Ground-state bootstrap of an anharmonic well in a magnetic field

A spinless particle of unit mass and charge moves in ℝ², with ħ = 1, in a uniform field B = 1 across the plane. H = ½(p − A)² + V, with A = ½B(−y, x) and
  V = −0.5(x² + y²) + 0.5(x² + y²)² + 3x²y².
Bound the ground energy E₀ on both sides.

Bounds, including those on V and trial energies, are rounded outwards (lower ones down, upper ones up). Widths, growth factors and percentages come from the printed numbers, and keep two significant digits.

Expanded,
  H = 0.5p_x² + 0.5p_y² − 0.5xp_y + 0.5yp_x + 0.5x⁴ + 4x²y² + 0.5y⁴ − 0.375x² − 0.375y².
Means are averaged over the symmetries (x, y) → (−x, −y); y → −y with complex conjugation; (x, y) → (y, −x). The equations of motion are
  i[H, x] = p_x + 0.5y
  i[H, y] = p_y − 0.5x
  i[H, p_x] = 0.5p_y − 2x³ − 8xy² + 0.75x
  i[H, p_y] = −0.5p_x − 8x²y − 2y³ + 0.75y
and stationarity gives
  O = xp_x: ⟨p_x²⟩ + 0.5⟨xp_y⟩ + 0.5⟨yp_x⟩ − 2⟨x⁴⟩ − 8⟨x²y²⟩ + 0.75⟨x²⟩ = 0
  O = yp_y: ⟨p_y²⟩ − 0.5⟨xp_y⟩ − 0.5⟨yp_x⟩ − 8⟨x²y²⟩ − 2⟨y⁴⟩ + 0.75⟨y²⟩ = 0
No operator lowers the ground energy, so ⟨O†[H, O]⟩ ≥ 0:
  O = x − iy: −⟨xp_y⟩ + ⟨yp_x⟩ + 0.5⟨x²⟩ + 0.5⟨y²⟩ + 1 ≥ 0
  O = p_x + ip_y: −0.5⟨p_x²⟩ − 0.5⟨p_y²⟩ + 2⟨x³p_y⟩ − 8⟨x²yp_x⟩ + 8⟨xy²p_y⟩ − 2⟨y³p_x⟩ − 0.75⟨xp_y⟩ + 0.75⟨yp_x⟩ + 7⟨x²⟩ + 7⟨y²⟩ − 0.75 ≥ 0
  O = p_x − ip_y: 0.5⟨p_x²⟩ + 0.5⟨p_y²⟩ − 2⟨x³p_y⟩ + 8⟨x²yp_x⟩ − 8⟨xy²p_y⟩ + 2⟨y³p_x⟩ + 0.75⟨xp_y⟩ − 0.75⟨yp_x⟩ + 7⟨x²⟩ + 7⟨y²⟩ − 0.75 ≥ 0
  O = p_x − ix: −⟨p_x²⟩ + 0.5⟨xp_y⟩ − 0.5⟨yp_x⟩ − 2⟨x⁴⟩ − 8⟨x²y²⟩ + 3.75⟨x²⟩ + 4⟨y²⟩ + 0.125 ≥ 0
  O = p_y − iy: −⟨p_y²⟩ + 0.5⟨xp_y⟩ − 0.5⟨yp_x⟩ − 8⟨x²y²⟩ − 2⟨y⁴⟩ + 4⟨x²⟩ + 3.75⟨y²⟩ + 0.125 ≥ 0
Products of x and p are Weyl-ordered.

The lowest Landau level and V ≥ −0.126, which a sum of squares proves, give E₀ ≥ 0.374. With mixed moments, H equals 0.57 + 3.02x²y² + Σ v†Gv, where the positive pivots of G's Gaussian elimination show that it is a sum of squares:
  v = (y², x², 1), G = [0.5, 0.49, −0.4725; 0.49, 0.5, −0.4725; −0.4725, −0.4725, 0.49], pivots ≈ 0.50, 0.020, 0.039
    v†Gv = 0.5x⁴ + 0.98x²y² + 0.5y⁴ − 0.945x² − 0.945y² + 0.49
  v = (p_y, ip_x, iy, x), G = [0.5, −0.23, −0.53, −0.25; −0.23, 0.5, 0.25, 0.53; −0.53, 0.25, 0.57, 0.27; −0.25, 0.53, 0.27, 0.57], pivots ≈ 0.50, 0.39, 0.0081, 0.0078
    v†Gv = 0.5p_x² + 0.5p_y² − 0.5xp_y + 0.5yp_x + 0.57x² + 0.57y² − 1.06
So E₀ ≥ 0.57.

By themselves, squares O†O with O above weight 2 add nothing, since their leading terms can't cancel. They count in the rows that impose both ⟨O†O⟩ ≥ 0 and ⟨O†[H, O]⟩ ≥ 0. The weights are 1 for x and y and 2 for each momentum. The table has the least and greatest ⟨H⟩ that the constraints allow, for all O up to a weight, from exactly checked semidefinite duals. The width between them is relative to E₀ − min V ≈ 1.31.

constraints | free moments | lower | upper | width | seconds
squares only | 5 | 0.62 | none | — | 0.01
both, weight 2 | 5 | 0.62 | 2.00 | 1.1 | 0.03
both, weight 3 | 10 | 1.1765 | 1.283 | 0.081 | 0.04
both, weight 4 | 16 | 1.185680 | 1.1883 | 0.0020 | 0.1
both, weight 5 | 25 | 1.18575393 | 1.1857640 | 7.7×10⁻⁶ | 0.3
both, weight 6 | 35 | 1.18575460 | 1.18575467 | 5.3×10⁻⁸ | 1

A trial state with 46 oscillator states a mode gives E₀ ≤ 1.18575461. With constraints left out at weight 4, each bound's distance from the opposite end of the best interval, [1.18575460, 1.18575461], grows by the factor in brackets:

restriction | lower | upper
momenta appear in no product | 1.165 (×280) | 2.00 (×320)
no product of two momenta | 1.18517 (×7.8) | 1.1887 (×1.2)
no O above weight 2 mixes variables | 1.138 (×640) | 1.42 (×92)
⟨O†[H, O]⟩ ≥ 0 only to weight 3, stationarity kept | 1.1765 (×120) | 1.283 (×38)
⟨O†O⟩ only to weight 3 | 1.1776 (×110) | 1.230 (×17)

With ⟨H⟩ at most the trial state's energy, the constraints bound other means, beside uncertified values.

mean of | certified at weight 4 | an optimum with squares only
L = xp_y − yp_x | [0.00399, 0.00434] | 0 within 10⁻⁴
x² + y² | [0.60163, 0.60222] | 0.94
(x² + y²)² | [0.6626, 0.6638] | 0.88

The trial states (x + iy)ᵐ exp(−(x² + y²)/4v) have energies
  m = 0: 0.25/v − 0.75v + 7v² ≤ 1.232 at v = 0.28
  m = 1: 0.5/v − 0.5 − 1.5v + 21v² ≤ 2.433 at v = 0.24
At B = 0, weight 4 and a trial state put the ground energy in [1.110355, 1.110426], so the diamagnetic shift is in [0.0753286, 0.0753997]. Keeping the zero-field state adds B²⟨x² + y²⟩/8 ≈ 0.07753, which is 2.8% above the shift's upper bound. In other fields, at weight 4:

B | E₀ | ⟨xp_y − yp_x⟩
0.5 | [1.1294, 1.1321] | [0.0010, 0.0032]
1.5 | [1.2767, 1.2793] | [0.0050, 0.0078]
2 | [1.3990, 1.4016] | [0.0065, 0.0099]